Order of two Bloch levels at k = (1/2, 0, 0) in a monoclinic lattice with space group P2₁/c

A particle in the infinite continuum has H = −∇² + V, with

V = 0.4 C₁ + 0.5 C₂ + 0.4 C₃
C₁ = sin x sin y
C₂ = cos y cos z
C₃ = sin 2x sin y

The coordinates are the phases bᵢ·r of the cell's reciprocal basis, so ∇² = ∂x² + 0.5∂x∂z + 1.25∂y² + 1.5∂z², with energies in units of ħ²b₁²/2m. Reciprocal vectors G = (h, j, l) have integer entries, and |G|² = h² + 0.5hl + 1.25j² + 1.5l².

At Bloch vector k = (1/2, 0, 0), sector A is even under (x, y, z) → (−x, −y, −z) and (x, −y + π, z + π). Sector B is even under (x, −y + π, z + π), and odd under (−x, −y, −z). Bound their lowest levels, E_A and E_B, and Δ = E_B − E_A.

Bounds are rounded outwards (lower ones down, upper ones up). Percentages, and bounds on Δ for this V, come from the printed numbers.

Term by term V ≥ −(0.4×1 + 0.5×1 + 0.4×1) = −1.3, and subdividing the cell proves V ≥ v = −0.864.

Sector A has symmetrized waves of kinetic energy 0.25, 1.5, 2.25, …, of which 13 are needed.

function | kinetic energy t | mean square
f₁ = cos(x/2) | 0.25 | 1/2
f₂ = sin(x/2) sin y | 1.5 | 1/4
f₃ = cos(x/2 − z) cos y | 2.75 | 1/4
f₄ = cos(x/2 + z) cos y | 3.25 | 1/4
f₅ = sin(3x/2) sin y | 3.5 | 1/4
f₆ = cos(x/2) cos 2y | 5.25 | 1/4
f₇ = cos(5x/2) | 6.25 | 1/2
f₈ = sin(5x/2) sin y | 7.5 | 1/4
f₉ = sin(3x/2 − z) sin 2y | 8 | 1/4
f₁₀ = sin(3x/2 + z) sin 2y | 9.5 | 1/4
f₁₁ = cos(5x/2) cos 2y | 11.25 | 1/4
f₁₂ = cos(7x/2) | 12.25 | 1/2
f₁₃ = cos(7x/2) cos 2y | 17.25 | 1/4

C₁f₁ = (1/2) f₂ + (1/2) f₅
C₂f₁ = (1/2) f₃ + (1/2) f₄
C₃f₁ = (1/2) f₅ + (1/2) f₈
Vf₁ = 0.2 f₂ + 0.25 f₃ + 0.25 f₄ + 0.4 f₅ + 0.2 f₈
C₁f₅ = (1/4) f₁ − (1/4) f₆ − (1/4) f₇ + (1/4) f₁₁
C₂f₅ = (1/4) f₉ + (1/4) f₁₀
C₃f₅ = (1/4) f₁ − (1/4) f₆ − (1/4) f₁₂ + (1/4) f₁₃
Vf₅ = 0.2 f₁ − 0.2 f₆ − 0.1 f₇ + 0.125 f₉ + 0.125 f₁₀ + 0.1 f₁₁ − 0.1 f₁₂ + 0.1 f₁₃

So f₁ has energy θ = 0.25, and squared couplings (after normalization) w₂ = 0.2²/2 = 0.02, w₃ = 0.25²/2 = 0.03125, w₄ = 0.25²/2 = 0.03125, w₅ = 0.4²/2 = 0.08 and w₈ = 0.2²/2 = 0.02. Orthogonal to f₁ and f₅, H ≥ t + v ≥ 1.5 − 0.864 = 0.636. So E = 0.149 is a lower bound if the Schur complement of H − E on f₁ and f₅ is nonnegative. Each other function lowers that by at most the product of its couplings over t + v − E, which leaves 1/2 × [[a, b], [b, c]], with
a = 0.101 − 0.02/0.487 − 0.03125/1.737 − 0.03125/2.237 − 0.02/6.487 ≥ 0.0248
c = 1.6755 − 0.02/4.237 − 0.01/5.237 − 0.0078125/6.987 − 0.0078125/8.487 − 0.005/10.237 − 0.01/11.237 − 0.005/16.237 ≥ 1.6651
b = 0.2
As a > 0 and ac ≥ b², E_A ≥ 0.149. From above, f₁ + u f₅ has energy (0.25 + 0.4 u + 1.75 u²)/(1 + 0.5 u²), and u = −0.12 gives E_A ≤ 0.226.

Sector B starts at t = 0.25, 1.5, 2.25, …, of which 13 are needed.

function | t | mean square
g₁ = sin(x/2) | 0.25 | 1/2
g₂ = cos(x/2) sin y | 1.5 | 1/4
g₃ = sin(3x/2) | 2.25 | 1/2
g₄ = sin(x/2 − z) cos y | 2.75 | 1/4
g₅ = sin(x/2 + z) cos y | 3.25 | 1/4
g₆ = cos(3x/2) sin y | 3.5 | 1/4
g₇ = sin(x/2) cos 2y | 5.25 | 1/4
g₈ = sin(5x/2) | 6.25 | 1/2
g₉ = cos(x/2 − z) sin 2y | 6.5 | 1/4
g₁₀ = cos(x/2 + z) sin 2y | 7 | 1/4
g₁₁ = sin(3x/2) cos 2y | 7.25 | 1/4
g₁₂ = cos(5x/2) sin y | 7.5 | 1/4
g₁₃ = sin(5x/2) cos 2y | 11.25 | 1/4

C₁g₁ = (1/2) g₂ − (1/2) g₆
C₂g₁ = (1/2) g₄ + (1/2) g₅
C₃g₁ = (1/2) g₆ − (1/2) g₁₂
Vg₁ = 0.2 g₂ + 0.25 g₄ + 0.25 g₅ − 0.2 g₁₂
C₁g₂ = (1/4) g₁ + (1/4) g₃ − (1/4) g₇ − (1/4) g₁₁
C₂g₂ = (1/4) g₉ + (1/4) g₁₀
C₃g₂ = (1/4) g₃ + (1/4) g₈ − (1/4) g₁₁ − (1/4) g₁₃
Vg₂ = 0.1 g₁ + 0.2 g₃ − 0.1 g₇ + 0.1 g₈ + 0.125 g₉ + 0.125 g₁₀ − 0.2 g₁₁ − 0.1 g₁₃

Here θ = 0.25, and w₂ = 0.2²/2 = 0.02, w₄ = 0.25²/2 = 0.03125, w₅ = 0.25²/2 = 0.03125 and w₁₂ = 0.2²/2 = 0.02. Keeping g₁ and g₂, with E = 0.1976 below 2.25 − 0.864:
a = 0.0524 − 0.03125/1.6884 − 0.03125/2.1884 − 0.02/6.4384 ≥ 0.0165
c = 0.6512 − 0.04/1.1884 − 0.005/4.1884 − 0.01/5.1884 − 0.0078125/5.4384 − 0.0078125/5.9384 − 0.02/6.1884 − 0.005/10.1884 ≥ 0.60794
b = 0.1
As a > 0 and ac ≥ b², E_B ≥ 0.1976. From above, g₁ + u g₂ has energy (0.25 + 0.2 u + 0.75 u²)/(1 + 0.5 u²), and u = −0.16 gives E_B ≤ 0.2343.

So far −0.0284 ≤ Δ ≤ 0.0853, which leaves the order open. Now let P project on a sector's n functions of least kinetic energy, listed above or not. Ritz's upper bound ignores the rest. Schur's lower bound keeps the couplings to them, but lowers V to −0.864 among them. Aronszajn's lowers W = V + 0.864 ≥ 0 to WP(PWP)⁻¹PW, and also bounds the second level, which Temple's inequality needs.

sector | n | Ritz (upper) | Schur | Aronszajn | Temple | (upper − best lower)/splitting | time
A | 1 | 0.250 | 0.142 | 0.153 | −0.167 | 417% | 4 ms
A | 3 | 0.235 | 0.167 | 0.171 | 0.106 | 275% | 4 ms
A | 7 | 0.1882 | 0.1845 | 0.1846 | 0.1704 | 15% | 4 ms
A | 16 | 0.1879 | 0.1846 | 0.1846 | 0.1715 | 14% | 5 ms
A | 36 | 0.185014 | 0.185000 | 0.185000 | 0.184868 | 0.060% | 8 ms
A | 80 | 0.18500156 | 0.18500138 | 0.18500138 | 0.18499834 | 0.00077% | 19 ms
B | 1 | 0.250 | 0.171 | 0.177 | 0.019 | 314% | 4 ms
B | 3 | 0.234 | 0.197 | 0.199 | 0.161 | 150% | 4 ms
B | 7 | 0.2114 | 0.2078 | 0.2079 | 0.1924 | 15% | 4 ms
B | 16 | 0.2112 | 0.2079 | 0.2079 | 0.1934 | 14% | 5 ms
B | 36 | 0.2082875 | 0.2082802 | 0.2082803 | 0.2082046 | 0.031% | 8 ms
B | 80 | 0.20828083 | 0.20828065 | 0.20828065 | 0.20827728 | 0.00077% | 19 ms

Hence 0.02327909 ≤ Δ ≤ 0.02327945, and A is lower. Among all the levels at this k (uncertified), E_A is band 1 and E_B is band 2.

First-order perturbation theory gives Δ = 0, missing the splitting. Second order gives 0.25 − 0.02/1.25 − 0.03125/2.5 − 0.03125/3 − 0.08/3.25 − 0.02/7.25 ≈ 0.183709 for A, which is provably too low, by about 5.6% of |Δ|. For B it gives 0.25 − 0.02/1.25 − 0.03125/2.5 − 0.03125/3 − 0.02/7.25 ≈ 0.208325, which is provably too high, by about 0.19% of |Δ|.

By Hellmann–Feynman, ⟨C⟩ is a level's slope in that term's amplitude. Every term has mean 0 in f₁ and g₁. The means in the converged states are uncertified, and the last column is proved.

term | mean in state A | in state B | Δ without the term
C₁ | −0.14 | −0.08 | [−0.000001, 0.000001]
C₂ | −0.09 | −0.09 | [0.0235, 0.0236]
C₃ | −0.07 | −0.02 | [−0.000001, 0.000001]